Casimir bounds for spins 1/2 and 3/2 on a 12-site fragment of the body-centred cubic lattice

Sites 1, 2, 3, 5, 6, 7, 8, 10, 11, 12 have spin s = 1/2; sites 4, 9 have spin s = 3/2. H = Σ J Sᵢ·Sⱼ over 20 bonds:
J = 1 on 1–5, 1–6, 2–5, 2–6, 2–7, 2–8, 3–7, 3–8, 5–10, 5–11, 6–10, 6–11, 7–11, 7–12, 8–11, 8–12
J = −1 on 1–4, 3–9, 4–10, 9–12
Bound E₀, the lowest of its 16,384 energies, by splitting H into solvable pieces.

Bounds are rounded outwards (lower ones down, upper ones up). Gaps, the slack and its shares come from the printed numbers.

If H is a sum of pieces, E₀ is at least the sum of their lowest eigenvalues. S(A) sums the spins on the sites A, so S(A)² = Σ s(s+1) + 2Σ Sᵢ·Sⱼ. Two such spins of sizes a and b, coupled to c (written a ⊗ b → c), have S(A)·S(B) = [c(c+1) − a(a+1) − b(b+1)]/2. Images are under the 64 symmetries generated by (1 10), (7 8), (3 12), (5 6), (1 3)(4 9)(5 7)(6 8)(10 12) and (2 11).

Minimizing each bond, E₀ ≥ −4×(1/2)×(3/2) − 16×(1/2)×(1/2 + 1) = −15. That would need S₂·S(5,6,7,8) = −4×0.75 = −3, below its minimum −1.5.

A star is a site with some of its neighbours. A linear program shares the couplings among stars:
  S₅·S(1,2,10,11) ≥ −(1/2)×(2 + 1) = −1.5; likewise S₆·S(1,2,10,11), S₇·S(2,3,11,12) and S₈·S(2,3,11,12)
  −S₁·S₄ ≥ −(1/2)×(3/2) = −0.75; likewise S₃·S₉, S₄·S₁₀ and S₉·S₁₂
So E₀ ≥ −4×1.5 − 4×0.75 = −9. Bicliques such as S(2,11)·S(5,6,7,8) gain nothing.

Any state's mean energy bounds E₀ from above. A collinear state with 5, 6, 7, 8 down satisfies every bond and gives −4×0.75 − 16×0.25 = −7. In a coupled state Sᵢ acts as gᵢS(A) (projection theorem), with g = 1 at first. Joining A to B adds the energy K times the product S(A)·S(B), where K = Σ J gᵢgⱼ over the bonds between them:
  Align S(1,2,4,10,11) to 7/2: g = 1/7 for s = 1/2 and 3/7 for s = 3/2, inner bonds −2×1×0.75 = −1.5.
  Align S(3,12) to 1: g = 1/2.
  Align S(5,6) to 1: g = 1/2.
  Align S(7,8) to 1: g = 1/2.
  S(1,2,4,10,11) with S(5,6), 7/2 ⊗ 1 → 5/2: product (8.75 − 15.75 − 2)/2 = −4.5, K = 8×1×(1/7)×(1/2) = 4/7, energy −18/7; g scales by (15.75 − 4.5)/8.75 = 9/7 and −2/7.
  S(1,2,4,5,6,10,11) with S(3,12), 5/2 ⊗ 1 → 7/2: product (15.75 − 8.75 − 2)/2 = 2.5, K = 0, energy 0; g scales by (8.75 + 2.5)/15.75 = 5/7 and 2/7.
  S(1…6,10,11,12) with S(7,8), 7/2 ⊗ 1 → 5/2: product (8.75 − 15.75 − 2)/2 = −4.5, K = 4×1×(45/343)×(1/2) + 4×1×(1/7)×(1/2) = 188/343, energy −846/343; g scales by (15.75 − 4.5)/8.75 = 9/7 and −2/7.
  S(1…8,10,11,12) with S₉, 5/2 ⊗ 3/2 → 4: product (20 − 8.75 − 3.75)/2 = 3.75, K = −2×1×(9/49) = −18/49, energy −135/98.
So E₀ ≤ −1.5 − 18/7 − 846/343 − 135/98 = −2715/343, with S = 4.

method | certified E₀ | relative gap to −8.4148
20 bonds | ≥ −15.0000 | 78%
+ 84 stars | ≥ −9.0000 | 7.0%
+ 37 bicliques | ≥ −9.0000 | 7.0%
+ mixtures of S(A)², S(B)², S(A)·S(B) on pairs, ≤ 6 connected sites, stars or bicliques (<0.1 s) | ≥ −9.0000 | 7.0%
SDP, ⟨O†O⟩ ≥ 0 for O linear in the spins (15 moments, <0.1 s) | ≥ −18.7083 | 122%
SDP, O quadratic (183 moments, 0.1 s) | ≥ −8.4731 | 0.69%
collinear | ≤ −7.0000 | 17%
coupled | ≤ −7.9154 | 5.9%
diagonalization (blocks ≤ 736, 0.3 s) | −8.4149 to −8.4148 | 0

Uncertified ⟨Sᵢ·Sⱼ⟩, averaged over images, in the ground state (coupled state in brackets): 0.71 (0.72) on 1–4, −0.35 (−0.32) on 1–5, −0.34 (−0.31) on 2–5. The last split's slack, −8.4148 + 9 = 0.5852, divides among its pieces by how far their means in that state (from unrounded correlations) exceed their minima:
piece | mean | minimum | share with images
S₅·S(1,2,10,11) | −1.395 | −1.5 | 72%
−S₁·S₄ | −0.7085 | −0.75 | 28%

Diagonalization finds S = 4 for the ground state. It puts other total spins, led by 3, above −8.2443, so at least 0.1705 higher.